The order of the levels of a sum of two powers

In the continuum in three dimensions, H = −∇² + V(r) (ħ = 1, mass ½), with V(r) = r² − 15/√r. A level's label starts with its number of radial nodes plus one. In what order do the lowest levels come, and how short a proof does each step have?

Bounds are rounded outwards (lower ones down, upper ones up), and each staircase's heights away from the curve that it bounds, sometimes with an extra margin. Gaps between levels come from the printed numbers.

At a fixed energy ε, w = √r times the radial function obeys w″ = Qw in the variable ln r, with Q = (ℓ + ½)² + r²(V − ε). By Sturm's theorem its zeros count the sector's levels below ε, and raising Q can only remove zeros. So a staircase above Q can prove that one level is below ε, and a staircase below Q that the next is above. The table lists consecutive levels from a validated integration, with the running number of states, not counting spin. It then gives the uncertified kinetic energy, the gap to the next level, between the middles of their intervals and relative to the lower one's kinetic energy, a separating ε, and the fewest steps found for the two staircases, with at most 60 each and round radii.

level | E between | states | ⟨T⟩ | gap | ε | steps
1s | −15.759 and −15.758 | 1 | 5.95 | 112% | −11 | 5 + 3
1p | −9.099 and −9.098 | 4 | 5.14 | 36% | −8.5 | 16 + 13
2s | −7.232 and −7.231 | 5 | 5.79 | 35% | −5.8 | 14 + 9
1d | −5.221 and −5.220 | 10 | 5.50 | 33% | −4.3 | 10 + 15
2p | −3.420 and −3.419 | 13 | 6.42 | 20% | −2.5 | 18 + 14
1f | −2.145 and −2.144 | 20 | 6.20 | 7.8% | – | none found
3s | −1.662 and −1.661 | 21 | 7.28 | 19% | −0.7 | 29 + 32
2d | −0.308 and −0.307 | 26 | 7.18 | 12% | 0.3 | 25 + 17
1g | 0.582 and 0.583 | 35 | 7.02 | – | – | –

Two of these pairs of staircases are written out below. On a step of height ±k², let a be k times its length in ln r. Then y = w′/w becomes k(y + k tanh a)/(k + y tanh a) for +k², and k(y − k tan a)/(k + y tan a) for −k². A finite first step starts w at y = k, and the last step adds a zero if it's entered with y < −k. A wall is an infinitely high step, which starts w at zero or ends the count. Each row gives the radius where a step ends, its height (proved in interval arithmetic), a, the new y and the zeros so far. The proof itself uses unrounded a and y.

For 2s < −5.8, Q = 0.25 − 15r^(3/2) + 5.8r² + r⁴, and a staircase above Q must give at least two zeros:
r | height | a | y | zeros
0.087 | 0.26 | – | 0.5099 | 0
0.15 | −0.09 | 0.1634 | 0.3596 | 0
0.215 | −0.49 | 0.2520 | 0.1584 | 0
0.28 | −0.97 | 0.2602 | −0.09946 | 0
0.36 | −1.51 | 0.3088 | −0.5045 | 0
0.45 | −2.22 | 0.3325 | −1.154 | 0
0.92 | −3.06 | 1.251 | 6.490 | 1
1.15 | −7.36 | 0.6054 | 1.737 | 1
1.6 | −8.7 | 0.9741 | −1.395 | 1
1.85 | −5.92 | 0.3532 | −2.907 | 1
2.1 | −0.37 | 0.07710 | −4.684 | 1
2.4 | 11.07 | 0.4443 | −7.985 | 1
2.95 | 50.46 | 1.466 | 155.6 | 2
∞ | wall | – | – | 2

For 1d > −5.8, Q = 6.25 − 15r^(3/2) + 5.8r² + r⁴, and a staircase below Q must give no zeros:
r | height | a | y | zeros
0.53 | 2.17 | – | 1.473 | 0
0.72 | 0.36 | 0.1838 | 1.094 | 0
0.88 | −1.05 | 0.2056 | 0.7199 | 0
1.05 | −2.28 | 0.2667 | 0.2720 | 0
1.75 | −3.4 | 0.9419 | −1.881 | 0
2 | −1.34 | 0.1546 | −2.761 | 0
2.3 | 3.02 | 0.2429 | −3.777 | 0
2.8 | 12.59 | 0.6980 | −4.570 | 0
∞ | 42.9 | – | k ≈ 6.550 | 0

For 1d < −4.3, Q = 6.25 − 15r^(3/2) + 4.3r² + r⁴, and a staircase above Q must give at least one zero:
r | height | a | y | zeros
0.53 | 6.26 | – | 2.502 | 0
0.73 | 1.75 | 0.4235 | 1.726 | 0
0.89 | −0.53 | 0.1443 | 1.205 | 0
1.05 | −2.31 | 0.2513 | 0.6771 | 0
1.25 | −3.93 | 0.3456 | −0.03278 | 0
1.8 | −5.54 | 0.8583 | −2.802 | 0
2.05 | −2.04 | 0.1858 | −4.864 | 0
2.35 | 6.46 | 0.3471 | −11.12 | 0
3.1 | 58.06 | 2.111 | 8.920 | 1
∞ | wall | – | – | 1

For 2p > −4.3, Q = 2.25 − 15r^(3/2) + 4.3r² + r⁴, and a staircase below Q must give at most one zero:
r | height | a | y | zeros
0.195 | 1.1 | – | 1.049 | 0
0.295 | 0.2 | 0.1851 | 0.7911 | 0
0.38 | −0.7 | 0.2118 | 0.5079 | 0
0.46 | −1.5 | 0.2340 | 0.1965 | 0
0.54 | −2.4 | 0.2484 | −0.1903 | 0
0.62 | −3.3 | 0.2510 | −0.6741 | 0
0.7 | −4.2 | 0.2487 | −1.304 | 0
0.78 | −5.1 | 0.2444 | −2.181 | 0
0.94 | −6.9 | 0.4901 | −6.430 | 0
1.95 | −10.6 | 2.376 | −1.138 | 1
2.15 | −7.8 | 0.2727 | −2.166 | 1
2.35 | −3.8 | 0.1734 | −3.113 | 1
2.6 | 2.4 | 0.1566 | −4.176 | 1
3 | 14.1 | 0.5373 | −5.136 | 1
∞ | 44 | – | k ≈ 6.633 | 1